Ground state of 4 particles with the Riesz repulsion 1/r² in a 2D harmonic trap

4 identical classical particles move in 2 dimensions, each with the energy U = ρ²/2 at distance ρ from the centre. Each of the 6 pairs adds v = 1/r², with r the straight-line distance. Enclose the lowest energy E₀ over all configurations.

Bounds are rounded outwards (lower ones down, upper ones up). Gaps come from the printed bounds.

The tangent in r² at r = 1.69 gives v ≥ 0.70025 − 0.12259r² (rounded outwards). As Σ_pairs r² ≤ 4 Σρ², each particle is left with U − 0.49036ρ² ≥ 0, and E₀ ≥ 4.201. A regular 4-gon at ρ = 1.06 has the distances 1.499, 2.12. Unrounded, they give v = 0.4450, 0.2225, with U = 0.5618, so E₀ ≤ 4.47220.

The best of 600 numerical descents (4 mirror lines), with its particles grouped by ρ, and with distances and energies from the unrounded positions:
particles | ρ | azimuths φ (°) | nearest r | ΣU | Σv within
4 | 1.057 | 0 90 180 270 | 1.495 | 2.23607 | 2.23607
The total, verified and rounded up, gives E₀ ≤ 4.47214.

Let K(x, x′) = Σ_m K_m(ρ, ρ′) cos m(φ − φ′). If each K_m is a positive semidefinite form in a few functions of ρ, then Σ_ij K, with i = j included, is a sum of squares. Subtracting it and sharing the one-body terms among the pairs gives E₀ ≥ 6 min [v − 2K(x, x′) + W(x) + W(x′)] with W = [U − K(x, x)]/3. With functions adapted to the trial configuration above, a semidefinite program picks K at sampled positions, and the minimum is then bounded rigorously on small cells, and far out by the growth of U. Its dual, the relaxed optimum, is a pair distribution that no configuration need have. The table gives its (uncertified) particle count and mean ρ. Gaps are relative to 4a|v′(a)| = 3.56, with a = 1.50 the median nearest distance.
functions for m = 0, 1, … | relaxed optimum | lower bound | gap | seconds
2 1 | 4 at 1.04 | 4.242 | 6.5% | 4.1
3 1 1 | 4 at 1 | 4.3835 | 2.5% | 5.1
4 2 2 1 1 | 4 at 1.06 | 4.47199 | 0.0042% | 5.6

A harmonic costs nothing on a thin ring where its own sum vanishes. On the trial's largest row, the unrounded angles give Σ_ij cos m(φ − φ′) = 0, 0, 0, 16 for m = 1 to 4. Most of the best kernel's gap of 0.00015 is lost in passing from sampled positions to whole cells.

In all, 4.47199 ≤ E₀ ≤ 4.47214, a gap of 0.0042% against the tangent's 7.6%.